A sum of squares for two coupled anharmonic coordinates

(a) A particle in two dimensions has H = −∇² + V with V = x⁴/2 + y⁴/4 − xy²/4 (ħ²/2m = 1). E₀ is its lowest energy. Enclose E₀ between a sum of squares and a Gaussian.
(b) As in (a), with V = x⁴/2 + y⁴/4 − xy².

Bounds are rounded outwards (lower ones down, upper ones up). Gaps and percentages come from the rounded numbers as printed.

(a) For any real vector field W, H = ΣAᵢ†Aᵢ + U with Aᵢ = ∂ᵢ + Wᵢ and U = V + div W − |W|². So E₀ ≥ min U.

W = (x/2, y/2) has div W = 1 and |W|² = x²/4 + y²/4, so
  U = x⁴/2 + y⁴/4 − xy²/4 − x²/4 − y²/4 + 1
    = (1/2)(x² − 1/2)² + (1/4)(y² − x/2 − 1/2)² + (3/16)(x − 1/3)² + 19/24
and E₀ ≥ 19/24 > 0.791.

W = (2x/3 − 1/6, 2y/3) has div W = 4/3 and |W|² = 4x²/9 + 4y²/9 − 2x/9 + 1/36, so
  U = x⁴/2 + y⁴/4 − xy²/4 − 4x²/9 − 4y²/9 + 2x/9 + 47/36
    = (1/2)(x² − 49/90)² + (1/4)(y² − x/2 − 8/9)² + 3x²/80 + 5183/5400
and E₀ ≥ 5183/5400 > 0.959.

Upper bound. Let ψ² be Gaussian with variances (α, β) and mean (x₀, 0), so that its kinetic energy is 1/(4α) + 1/(4β). Here ⟨V⟩ = x₀⁴/2 + 3x₀²α + 3α²/2 + 3β²/4 − x₀β/4. With α = 1/2, β = 1/2 and x₀ = 0, E₀ ≤ (1/2 + 1/2) + (3/8 + 3/16) = 25/16 < 1.563.

So 0.959 ≤ E₀ ≤ 1.563, a gap of 40% of the zero-point energy (1.50). Numerically (uncertified) E₀ ≈ 1.5026. On the same scale the lower bounds 0.791 and 0.959 miss it by 47% and 36%, and the upper by 4.0%.

(b) W = (x/3, y/3) has div W = 2/3 and |W|² = x²/9 + y²/9, so
  U = x⁴/2 + y⁴/4 − xy² − x²/9 − y²/9 + 2/3
    = (1/2)(x² − y²/2 − 1/9)² + (1/8)(y² − 8/3)² + (1/2)(xy − y)² − 37/162
and E₀ ≥ −37/162 > −0.23.

W = (x/2 − 1/2, y/4) has div W = 3/4 and |W|² = x²/4 + y²/16 − x/2 + 1/4, so
  U = x⁴/2 + y⁴/4 − xy² − x²/4 − y²/16 + x/2 + 1/2
    = (1/2)(x² − y²/5 − 13/20)² + (23/100)(y² − 30x/23 − 157/184)² + (1/5)(xy − y)² + (1/115)(x − 11/16)² + 15/128
and E₀ ≥ 15/128 > 0.11.

W = (21x/20 − 9y²/20, 3y/10) has div W = 27/20 and |W|² = 81y⁴/400 − 189xy²/200 + 441x²/400 + 9y²/100, so
  U = x⁴/2 + 19y⁴/400 − 11xy²/200 − 441x²/400 − 9y²/100 + 27/20
    = (1/2)(x² − y²/80 − 89/80)² + (607/12800)(y² − 192x/607 − 825/607)² + (1/80)(xy − y)² + (319/60700)(x − 225/58)² + y²/80 + 1637/2900
and E₀ ≥ 1637/2900 > 0.56.

Upper bound. Here ⟨V⟩ = x₀⁴/2 + 3x₀²α + 3α²/2 + 3β²/4 − x₀β. With α = 1/2, β = 1/2 and x₀ = 1/4, E₀ ≤ (1/2 + 1/2) + (241/512 + 3/16 − 1/8) = 785/512 < 1.54.

So 0.56 ≤ E₀ ≤ 1.54, a gap of 52% of the zero-point energy (1.87). Numerically (uncertified) E₀ ≈ 1.374. On the same scale the lower bounds −0.23, 0.11 and 0.56 miss it by 86%, 68% and 44%, and the upper by 8.9%.